Choosing moments to bound the energy of indolizine in the Hubbard model

The molecule is C₈H₇N, with the SMILES c1ccn2cccc2c1. Its nine heavy atoms, numbered in that order, have one π orbital each, and the 10 bonds are 1–2–…–9, 1–9 and 4–8. The Hamiltonian is H = −t Σ hᵢⱼ + Σ εᵢnᵢ + U Σ nᵢ↑nᵢ↓, where hᵢⱼ = Σσ (c†ᵢσ cⱼσ + h.c.) hops along a bond. Here t = 1 and U = 2, so energies are in units of t. The site energy εᵢ is −2.5 on nitrogen 4, and 0 elsewhere.

E₀ is the lowest energy of this finite lattice model with 10 π electrons. Which of 11 families of constraints raise a lower bound on it most cheaply?

Bounds are rounded outwards (lower ones down, upper ones up). Unless stated otherwise, gaps and percentages come from the printed numbers.

The Hückel levels are −3.501, −1.626, −1.500, −0.932, −0.325, 0.738, 1.088, 1.597 and 1.962, so 10 free electrons close a shell below a gap of 1.063, at a total of −15.77. With the interaction, the best determinant found gives E₀ ≤ −10.037, and a Lanczos vector of spin 0 over 15,876 determinants gives E₀ ≤ −10.603. Their difference, 0.566, serves as the correlation energy.

A ground state makes the matrix ⟨A†B⟩ positive semidefinite for A, B in any list of operators, and has ⟨A†(Σnᵢ − 10)⟩ = 0, so the least ⟨H⟩ under these conditions is a lower bound. The first list has 1, cᵢσ, nᵢ, nᵢ↑nᵢ↓, cᵢ↑cᵢ↓, the spins Sᵢ and their adjoints. Averaging over spin rotations leaves 270 unknown moments, and the bound is −13.762. No state has the optimal moments found. They make atom 8 empty, single and double with probabilities p₀ = 0.000, p₁ = 1.000 and p₂ = 0.000, for which Cauchy–Schwarz limits √(⟨h₄₈⟩² + ⟨h₇₈⟩² + ⟨h₈₉⟩²) to √(8p₁)(√p₀ + √p₂) = 0.00, yet they have √(0.707² + 1.322² + 1.066²) = 1.84.

At atom 4 the equations of motion are
  [c₄↑, H] = −2.5c₄↑ − c₃↑ − c₅↑ − c₈↑ + 2n₄↓c₄↑,
  [n₄↓c₄↑, H] = −0.5n₄↓c₄↑ − (n₄↓c₃↑ − S⁻₄c₃↓ + c†₃↓c₄↑c₄↓) − (n₄↓c₅↑ − S⁻₄c₅↓ + c†₅↓c₄↑c₄↓) − (n₄↓c₈↑ − S⁻₄c₈↓ + c†₈↓c₄↑c₄↓).
They suggest some of these 11 candidates, each taken together with adjoints, spin-rotated images and i ↔ j:
- Hubbard operators: nᵢ↓cᵢ↑ on the 9 atoms
- bond hops: c†ᵢσ cⱼσ′ on the 10 bonds
- bond pairs: cᵢσ cⱼσ′ on the 10 bonds
- spin-dressed electrons: Sᶻᵢcⱼ↑ + S⁻ᵢcⱼ↓ on the 10 bonds
- charge-dressed electrons: nᵢcⱼ↑ on the 10 bonds
- pair-dressed holes: c†ⱼ↓cᵢ↑cᵢ↓ on the 10 bonds
- spin twists: Sᵢ×Sⱼ on the 10 bonds
- spin-dressed Hubbard operators: Sᶻᵢ(nⱼ↓ − ½)cⱼ↑ + S⁻ᵢ(nⱼ↑ − ½)cⱼ↓ on the 10 bonds
- distant spin dressings: Sᶻᵢcₖ↑ + S⁻ᵢcₖ↓ on the 13 pairs i, k two bonds apart
- distant pair dressings: c†ₖ↓cᵢ↑cᵢ↓ on the 13 pairs i, k two bonds apart
- three-site density matrices: ρ ⪰ 0 on the 13 connected triples

Each round tries every candidate left. The table gives the share of the remaining gap that it closes, and in brackets the moments that it adds. Of those that close at least 2% and a third of the round's largest share, the best per added moment is kept. A row ends when its family is kept, and too large means over 3500 moments. We stop after five rounds. Figures for sets whose bounds aren't printed use unrounded values.

candidate | round 1 | round 2 | round 3 | round 4 | round 5
Hubbard operators | 90% (108)
bond hops | 79% (397) | 0.3% (377) | 6% (338) | 3% (278) | 4% (278)
bond pairs | 39% (180) | 0% (160) | 0% (147) | 0% (147) | 0% (147)
spin-dressed electrons | 0% (337) | 56% (447)
charge-dressed electrons | 51% (337) | 21% (447) | 16% (716) | 13% (1006) | too large
pair-dressed holes | 48% (314) | 8% (434) | 7% (703) | 7% (995) | too large
spin twists | 0% (45) | 0% (45) | 2% (45) | 0.3% (45) | 1% (32)
spin-dressed Hubbard operators | 0% (389) | 19% (447) | 23% (651) | 40% (1022)
distant spin dressings | 0% (506) | 31% (625) | 43% (977)
distant pair dressings | 4% (466) | 6% (622) | 10% (974) | 7% (1317) | too large
three-site density matrices | 74% (953) | 23% (884) | 19% (741) | 10% (689) | 20% (546)

round | added | moments | largest block | seconds for the kept set | E₀ ≥ | gap/correlation energy
1 | Hubbard operators | 378 | 18 | 0.2 | −10.925 | 57%
2 | spin-dressed electrons | 825 | 38 | 0.9 | −10.745 | 25%
3 | distant spin dressings | 1802 | 64 | 5.4 | −10.684 | 14%
4 | spin-dressed Hubbard operators | 2824 | 84 | 23 | −10.652 | 8.7%
5 | three-site density matrices | 3370 | 84 | 45 | −10.642 | 6.9%

The spin-dressed electrons work together with the Hubbard operators: they raise the bound by under 0.001 in round 1, but by 0.180 in round 2. Once the Hubbard operators are in, the gain from bond hops falls from 2.499 to 0.001. Leaving one family out of the final set multiplies its gap by 4.3 (Hubbard operators), 2.4 (spin-dressed electrons), 2.2 (distant spin dressings), 1.88 (spin-dressed Hubbard operators) and 1.26 (three-site density matrices).

Here are some uncertified moments of the optima found, beside the trial state's. Spin correlations are left out where the energy needn't fix them yet.

moment | round 1 | round 2 | round 5 | trial state
⟨n₁⟩ | 1.029 | 1.029 | 1.026 | 1.024
⟨n₂⟩ | 1.040 | 1.036 | 1.036 | 1.035
⟨n₃⟩ | 1.008 | 0.996 | 0.990 | 0.985
⟨n₄⟩ | 1.625 | 1.626 | 1.624 | 1.625
⟨n₅⟩ | 1.058 | 1.067 | 1.072 | 1.074
⟨n₆⟩ | 1.077 | 1.083 | 1.083 | 1.085
⟨n₇⟩ | 1.093 | 1.107 | 1.115 | 1.120
⟨n₁↑n₁↓⟩ | 0.163 | 0.178 | 0.187 | 0.190
⟨n₂↑n₂↓⟩ | 0.176 | 0.187 | 0.194 | 0.196
⟨n₃↑n₃↓⟩ | 0.135 | 0.152 | 0.160 | 0.162
⟨n₄↑n₄↓⟩ | 0.641 | 0.647 | 0.647 | 0.649
⟨n₅↑n₅↓⟩ | 0.171 | 0.199 | 0.212 | 0.218
⟨n₆↑n₆↓⟩ | 0.207 | 0.219 | 0.225 | 0.230
⟨n₇↑n₇↓⟩ | 0.202 | 0.226 | 0.244 | 0.250
⟨h₁₂⟩ | 1.108 | 1.055 | 1.033 | 1.017
⟨h₁₉⟩ | 1.305 | 1.365 | 1.403 | 1.426
⟨h₂₃⟩ | 1.384 | 1.444 | 1.468 | 1.490
⟨h₃₄⟩ | 0.767 | 0.753 | 0.754 | 0.744
⟨h₄₅⟩ | 0.856 | 0.879 | 0.886 | 0.884
⟨h₄₈⟩ | 0.741 | 0.730 | 0.735 | 0.741
⟨h₅₆⟩ | 1.346 | 1.371 | 1.382 | 1.398
⟨S₁·S₂⟩ | – | −0.206 | −0.168 | −0.154
⟨S₁·S₉⟩ | – | −0.326 | −0.316 | −0.315
⟨S₂·S₃⟩ | – | −0.352 | −0.343 | −0.344
⟨S₃·S₄⟩ | – | −0.066 | −0.065 | −0.063
⟨S₄·S₅⟩ | – | −0.095 | −0.094 | −0.091
⟨S₄·S₈⟩ | – | −0.053 | −0.057 | −0.058

With the multipliers checked in interval arithmetic, the families kept give −10.642 ≤ E₀ ≤ −10.603.